Onsager's bound for Cf⁴⁵⁺

In atomic units and in the continuum, 53 electrons around a fixed charge 98 have H = Σ (pᵢ²/2 − 98/rᵢ) + Σ 1/rᵢⱼ, with 1378 pairs. Bound the lowest energy E.

Final and intermediate bounds are rounded outwards (lower ones down, upper ones up), with their coefficients rounded in the safe direction. Gaps and percentages come from the printed numbers.

1. Bare shells. The repulsion is positive and can be dropped. The levels −4802/n², with 2n² places each, fill as 2, 8, 18, 25, so E ≥ −4802·(2 + 8/4 + 18/9 + 25/16) = −290521/8 ≥ −36320.

2. Screened shells. Let v = δ/(e^(δr) − 1). Lowering the centrifugal 1/r² to v² + δv makes −98v solvable (Eckart), with levels −(98/n − nδ/2)²/2 for all ℓ < n. Once n²δ ≥ 196 a level counts as 0, which is higher. Their filled sum is at least
S = −(98 − δ/2)² − 4(49 − δ)² − 9(98/3 − 3δ/2)² − (25/2)(49/2 − 2δ)² = −290521/8 + 2597δ − 149δ²/2.
A cloud with potential Q(1/r − v) turns p²/2 − 98/r into Q/98 of the screened operator plus 1 − Q/98 of the bare one, and each is filled separately.

3. Onsager's inequality. The kernel (1 − e^(−μr))/r < 1/r is positive definite, and completing its square about a potential u(r)/r with u(0) = 0 gives Σ 1/rᵢⱼ ≥ Σ u(rᵢ)/rᵢ − ½∫(u′² + u″²/μ²)dr − 53μ/2. For u = Q(1 − rv) the integral term is Q²(δ + δ³/(5μ²))(15 − π²)/36, and (15 − π²)/36 < 1/7. The best μ/δ is near (4Q²/1855)^(1/3). Here and below, the rows show the best Q from a scan of integers, and a few others.
Q = 26, μ = 1.1δ: E ≥ (13/49)S − (36/49)·36320 − (676/7 + 676/(35·1.1²) + 53·1.1/2)δ ≥ −36320 + 547.3δ − 19.77δ², at least −32540 for δ = 14.
Q = 39, μ = 1.5δ: E ≥ (39/98)S − (59/98)·36320 − (1521/7 + 1521/(35·1.5²) + 53·1.5/2)δ ≥ −36320 + 757.1δ − 29.65δ², at least −31490 for δ = 13.
Q = 53, μ = 1.8δ: E ≥ (53/98)S − (45/98)·36320 − (2809/7 + 2809/(35·1.8²) + 53·1.8/2)δ ≥ −36320 + 930.7δ − 40.30δ², at least −30960 for δ = 12.
Q = 60, μ = 2δ: E ≥ (30/49)S − (19/49)·36320 − (3600/7 + 3600/(35·2²) + 53·2/2)δ ≥ −36320 + 997δ − 45.62δ², at least −30880 for δ = 11.

4. A trial state. For this bound, take the filling 1s² 2p⁶ 2s² 3d¹⁰ 3s² 3p⁶ 4f¹⁴ 4s² 4p⁶ 4d³, which needn't be the atom's own. Average over determinants and drop exchange. By Newton's theorem each pair repels by at most ⟨1/r⟩ of its later member, so each subshell sees a point charge Z* and can be hydrogenic. Within a nodeless one there is a further factor 1 − C(4n, 2n)/16ⁿ, at most 5/8 for 1s, 0.73 for 2p, 0.78 for 3d and 0.81 for 4f. Some combination of hydrogenic 3d and 4d is orthogonal to the 3d already chosen, and serves as 4d with energy at most −Z*²/32; likewise for 2s, 3s, 3p, 4s and 4p.
1s²: Z* = 98 − 5/16 = 97.6875, energy −2·97.6875²/2 ≤ −9542
2p⁶: Z* = 98 − 2 − 2.5·0.73 = 94.175, energy −6·94.175²/8 ≤ −6651
2s²: Z* = 98 − 8 − 0.5 = 89.5, energy −2·89.5²/8 ≤ −2002
3d¹⁰: Z* = 98 − 10 − 4.5·0.78 = 84.49, energy −10·84.49²/18 ≤ −3965
3s²: Z* = 98 − 20 − 0.5 = 77.5, energy −2·77.5²/18 ≤ −667
3p⁶: Z* = 98 − 22 − 2.5 = 73.5, energy −6·73.5²/18 ≤ −1800
4f¹⁴: Z* = 98 − 28 − 6.5·0.81 = 64.735, energy −14·64.735²/32 ≤ −1833
4s²: Z* = 98 − 42 − 0.5 = 55.5, energy −2·55.5²/32 ≤ −192
4p⁶: Z* = 98 − 44 − 2.5 = 51.5, energy −6·51.5²/32 ≤ −497
4d³: Z* = 98 − 50 − 1 = 47, energy −3·47²/32 ≤ −207
The sum is −27356, and rounding up, E ≤ −27350.

Result: −30880 ≤ E ≤ −27350. Relative to the trial state's total binding, 27350, the gaps are 32.8% (no repulsion) and 12.9% (Onsager). Screening with Q = 60 closes 60.6% of the first gap.

Uncertified slack: at Q = 60 and δ = 11 the true one-particle levels are 1s² −4481, 2s² −907, 2p⁶ −901, 3s² −285, 3p⁶ −280, 3d¹⁰ −268, 4s² −108, 4p⁶ −104, 4d¹⁰ −96, 4f⁷ −82. They sum to about −23486, against (30/49)S − (19/49)·36320 ≈ −24346, so step 2 loses 860. A numerical mean field with exchange gives −28594, which is 1244 below the trial bound. That leaves 1426 of the gap 3530 to Onsager's step and that estimate's own error.

Rescaling step 1 shows that a state with kinetic energy T has a nuclear attraction of at most 2√(36320T). In the state of energy E, T = −E ≥ 27350 by the virial theorem, and the repulsion is the attraction less 2T. That falls with T here, so ⟨Σ 1/rᵢⱼ⟩ ≤ 2√(36320·27350) − 2·27350 ≤ 8340.

Second case. Onsager's bound for Nh⁶⁰⁺. 53 electrons around a fixed charge 113 have H = Σ (pᵢ²/2 − 113/rᵢ) + Σ 1/rᵢⱼ, with 1378 pairs.

1. Bare shells. The levels −12769/(2n²), with 2n² places each, fill as 2, 8, 18, 25, so E ≥ −(12769/2)·(2 + 8/4 + 18/9 + 25/16) ≥ −48290.

2. Screened shells. Their filled sum is at least
S = −(113 − δ/2)² − 4(113/2 − δ)² − 9(113/3 − 3δ/2)² − (25/2)(113/4 − 2δ)² = −1545049/32 + 5989δ/2 − 149δ²/2.

3. Onsager's inequality. The kernel (1 − e^(−μr))/r < 1/r is positive definite, and completing its square about a potential u(r)/r with u(0) = 0 gives Σ 1/rᵢⱼ ≥ Σ u(rᵢ)/rᵢ − ½∫(u′² + u″²/μ²)dr − 53μ/2. The best μ/δ is near (4Q²/1855)^(1/3).
Q = 26, μ = 1.1δ: E ≥ (26/113)S − (87/113)·48290 − (676/7 + 676/(35·1.1²) + 53·1.1/2)δ ≥ −48290 + 547.3δ − 17.15δ², at least −43930 for δ = 16.
Q = 39, μ = 1.5δ: E ≥ (39/113)S − (74/113)·48290 − (1521/7 + 1521/(35·1.5²) + 53·1.5/2)δ ≥ −48290 + 757.1δ − 25.72δ², at least −42730 for δ = 15.
Q = 53, μ = 1.8δ: E ≥ (53/113)S − (60/113)·48290 − (2809/7 + 2809/(35·1.8²) + 53·1.8/2)δ ≥ −48290 + 930.7δ − 34.95δ², at least −42100 for δ = 13.
Q = 60, μ = 2δ: E ≥ (60/113)S − (53/113)·48290 − (3600/7 + 3600/(35·2²) + 53·2/2)δ ≥ −48290 + 997δ − 39.56δ², at least −42020 for δ = 13.

4. A trial state.
1s²: Z* = 113 − 5/16 = 112.6875, energy −2·112.6875²/2 ≤ −12698
2p⁶: Z* = 113 − 2 − 2.5·0.73 = 109.175, energy −6·109.175²/8 ≤ −8939
2s²: Z* = 113 − 8 − 0.5 = 104.5, energy −2·104.5²/8 ≤ −2730
3d¹⁰: Z* = 113 − 10 − 4.5·0.78 = 99.49, energy −10·99.49²/18 ≤ −5499
3s²: Z* = 113 − 20 − 0.5 = 92.5, energy −2·92.5²/18 ≤ −950
3p⁶: Z* = 113 − 22 − 2.5 = 88.5, energy −6·88.5²/18 ≤ −2610
4f¹⁴: Z* = 113 − 28 − 6.5·0.81 = 79.735, energy −14·79.735²/32 ≤ −2781
4s²: Z* = 113 − 42 − 0.5 = 70.5, energy −2·70.5²/32 ≤ −310
4p⁶: Z* = 113 − 44 − 2.5 = 66.5, energy −6·66.5²/32 ≤ −829
4d³: Z* = 113 − 50 − 1 = 62, energy −3·62²/32 ≤ −360
The sum is −37706, and rounding up, E ≤ −37700.

Result: −42020 ≤ E ≤ −37700. Relative to the trial state's total binding, 37700, the gaps are 28.1% (no repulsion) and 11.5% (Onsager). Screening with Q = 60 closes 59.2% of the first gap.

Uncertified slack: at Q = 60 and δ = 13 the true one-particle levels are 1s² −6006, 2s² −1251, 2p⁶ −1243, 3s² −418, 3p⁶ −411, 3d¹⁰ −398, 4s² −173, 4p⁶ −169, 4d¹⁰ −159, 4f⁷ −142. They sum to about −33198, against (60/113)S − (53/113)·48290 ≈ −34301, so step 2 loses 1103. A numerical mean field with exchange gives −39235, which is 1535 below the trial bound. That leaves 1682 of the gap 4320 to Onsager's step and that estimate's own error.